The transverse-field Ising model on a 7-site fragment of the triangular lattice, at Γ = 1

With Pauli matrices on 7 sites, H = C − Γ Σ Xᵢ and C = Σ J ZᵢZⱼ over 10 bonds:
J = −1 on 1–2, 1–3, 2–3, 2–4, 2–5, 3–5, 3–6, 4–5, 4–7, 5–6
Bound the lowest energy E₀.

Bounds are rounded outwards (lower ones down, upper ones up), and the values g(b) are rounded down before they are summed. Errors come from the printed bounds.

C is least, −10, in 2 configurations, such as all up. So −10 − 7×1 = −17 ≤ E₀ ≤ −10. Give each site half of its bonds' energy, of size at most ½Σ|J|. Xᵢ anticommutes with that, so E₀ ≥ −√(1² + 0.5²) − 2×√(1² + 1²) − √(1² + 1.5²) − 3×√(1² + 2²) ≥ −12.458.

No off-diagonal element is positive, so E₀ ≥ min Hψ/ψ over configurations, for any ψ > 0 (Barta). Take ψ = r^(C/2) with r = 0.63. If flipping site i raises C by 2bᵢ, then Hψ/ψ = Σ g(bᵢ) with g(b) = −b/2 − 0.63ᵇ, which is at least −2.158 at b = 4, −1.751 at 3, −1.397 at 2, −1.13 at 1, −1 at 0, −1.088 at −1, −1.52 at −2, −2.5 at −3, −4.349 at −4. The worst configuration at each value of C:
C | configurations | down spins of the worst | Hψ/ψ
−10 | 2 | {} | 3g(4) + g(3) + 2g(2) + g(1) ≥ −12.149
−8 | 2 | {1…6} | 3g(4) + 2g(2) + g(1) + g(−1) ≥ −11.486
−6 | 6 | {1} | g(4) + g(3) + 3g(2) + g(1) + g(−2) ≥ −10.75
−4 | 6 | {4} | g(4) + 4g(2) + g(−1) + g(−3) ≥ −11.334
−2 | 30 | {3} | g(3) + 2g(2) + g(1) + 2g(0) + g(−4) ≥ −12.024
0 | 30 | {1,2,3,4,6} | 3g(2) + g(0) + 2g(−1) + g(−4) ≥ −11.716
2 | 26 | {1,5} | 2g(1) + 3g(0) + g(−2) + g(−4) ≥ −11.129
4 | 26 | {3,4} | 4g(0) + g(−1) + g(−3) + g(−4) ≥ −11.937
So Barta's bound is E₀ ≥ −12.149.

The eigenvector certifies −11.49580 ≤ E₀ ≤ −11.49579. It has mean X ≈ 0.42, and weight ≈ 0.67 on the 2 minima of C. Optimized Barta and Rayleigh bounds, with sizes counted after symmetry, and errors from that upper end relative to the 1.49579 that it gains below −10:
  log ψ ∝ C (1 parameter): −12.125 (42%) and −11.313 (12%)
  a weight per bond (6 parameters): −11.921 (28%) and −11.319 (12%)
  + ZᵢZⱼ at distance 2 (11 parameters): −11.668 (12%) and −11.449 (3.1%)
  + all ZᵢZⱼ (13 parameters): −11.636 (9.4%) and −11.455 (2.7%)
  + any function of each bᵢ (18 parameters): −11.537 (2.8%) and −11.4916 (0.28%)
Minimizing ⟨H⟩ subject only to ⟨O†O⟩ ≥ 0 needs no enumeration. It gives −11.701 (14%; 44 moments) with O spanned by 1 and single Paulis, −11.701 (14%; 82 moments) with bond ZZ too and −11.5054 (0.64%; 375 moments, 0.2 s) with all bond strings.

The two simple lower bounds at other fields, each retuned:
Γ | anticommutation ≥ | r | Barta ≥ | E₀ ≤
0.25 | −10.19 | 0.43 | −10.25 | −10.09
3 | −23.54 | 0.836 | −22.87 | −22.07
10 | −70.82 | 0.9497 | −70.51 | −70.26